Dicke model of 10 qubits with a diamagnetic term

N = 10 qubits with Pauli matrices X, Y, Z couple to an untruncated mode through q = a + a† and y = ΣXᵢ/√N. In units of a's quantum,
H = a†a + ΣZᵢ + 0.1q² + 0.4qy.
Enclose the ground energy E over all spin sectors, and ⟨q²⟩.

Bounds and percentage ranges are rounded outwards (lower ends down, upper ends up), and product states' energies are rounded up. Gaps and percentage errors come from the printed numbers.

With |A|² = A†A, a†a = |a − a†|²/4 + q²/4 − 1/2, so the commuting coordinates x = (q, y) have the potential xᵀKx/4, with K = [1.4, 0.8; 0.8, 0]. The qubits' splitting is Δ = 2. If their total spin were an oscillator (Holstein–Primakoff), the squared frequencies would be the eigenvalues of diag(1, 2)(K + diag(0, 2)), so z² − 5.4z + 4.32 = 0 and z ≈ 0.977, 4.42. The unrounded roots estimate E as (Σ√z − 3)/2 − 10 ≈ −9.954286. A product state with ⟨X⟩ = 0, and each mode in its best Gaussian state, gives E ≤ −9.90839. Ritz's method on 891 permutation-symmetric states about it gives E ≤ −9.95400, a gain of C ≈ 0.0456.

From below, subtract |A|²/4 for one operator A on each mode and each qubit, as if the ground state were a Gaussian in x.
For a: A = (a − a†) + 1.125q + 0.259y. Its commutator leaves (1.125 − 1)/2 = 0.0625.
For a qubit: A = −icY + 1.419(X − y/√10) + (0.364q + 1.395y)/√10. Its own X has the weight 1.419 + (1.395 − 1.419)/10 = 1.4166, so c = 2/1.4166 ≈ 1.4118311 makes the commutator supply Z. In the sum over the group, Σ(X − y/√N)² = N − y² and its cross terms cancel, so the group costs 10(c² + 1.419²)/4 ≤ 10.01708.
Let W's rows be the linear forms in x that end each A. What is left of K is
K + diag(0, 1.419²) − WᵀW = [0.001879, 0.000845; 0.000845, 0.000455].
That is positive semidefinite, with the nonzero pivots 0.0019, 7.5e-5, so E ≥ 0.0625 − 10.01708 = −9.95458.

With more digits, and with parts of W left out:
restriction | lower bound | gap/C | time
no x in the mode's A (adiabatic) | −10.501 | 12 | 20 ms
W diagonal | −10.335 | 8.4 | 20 ms
no q in the qubits' A | −10.030 | 1.7 | 20 ms
no y in the mode's A | −9.981 | 0.59 | 20 ms
no restriction | −9.95411 | 0.0024 | 20 ms
The oscillator estimate is too low by 0.38% to 0.63% of C.

Re-optimized squares give H + 0.01q² ≥ −9.94475 and H − 0.01q² ≥ −9.96365. Subtracting E ≤ −9.954 and dividing shows 0.925 ≤ ⟨q²⟩ ≤ 0.965 in the ground state, where a's vacuum has 1.

With one thing changed, and C taken afresh in each row:
change | product state's energy (⟨X⟩ = 0) | oscillator estimate | E | gap/C
mode–qubit couplings × 0.25 | −9.9083920 | −9.9110588 | [−9.9110587, −9.9110580] | 2.6e-4
× 0.5 | −9.9083920 | −9.9192051 | [−9.9191965, −9.9191913] | 4.8e-4
× 0.75 | −9.908392 | −9.933304 | [−9.933256, −9.933227] | 0.0012
× 1.5 | −9.90839 | −10.02534 | [−10.02385, −10.02288] | 0.0085
× 2 | −9.908 | −10.198 | [−10.176, −10.163] | 0.051
each N × 4 | −39.908392 | −39.954286 | [−39.954243, −39.954214] | 6.3e-4
each N × 20 | −199.9083920 | −199.9542864 | [−199.9542798, −199.9542720] | 1.7e-4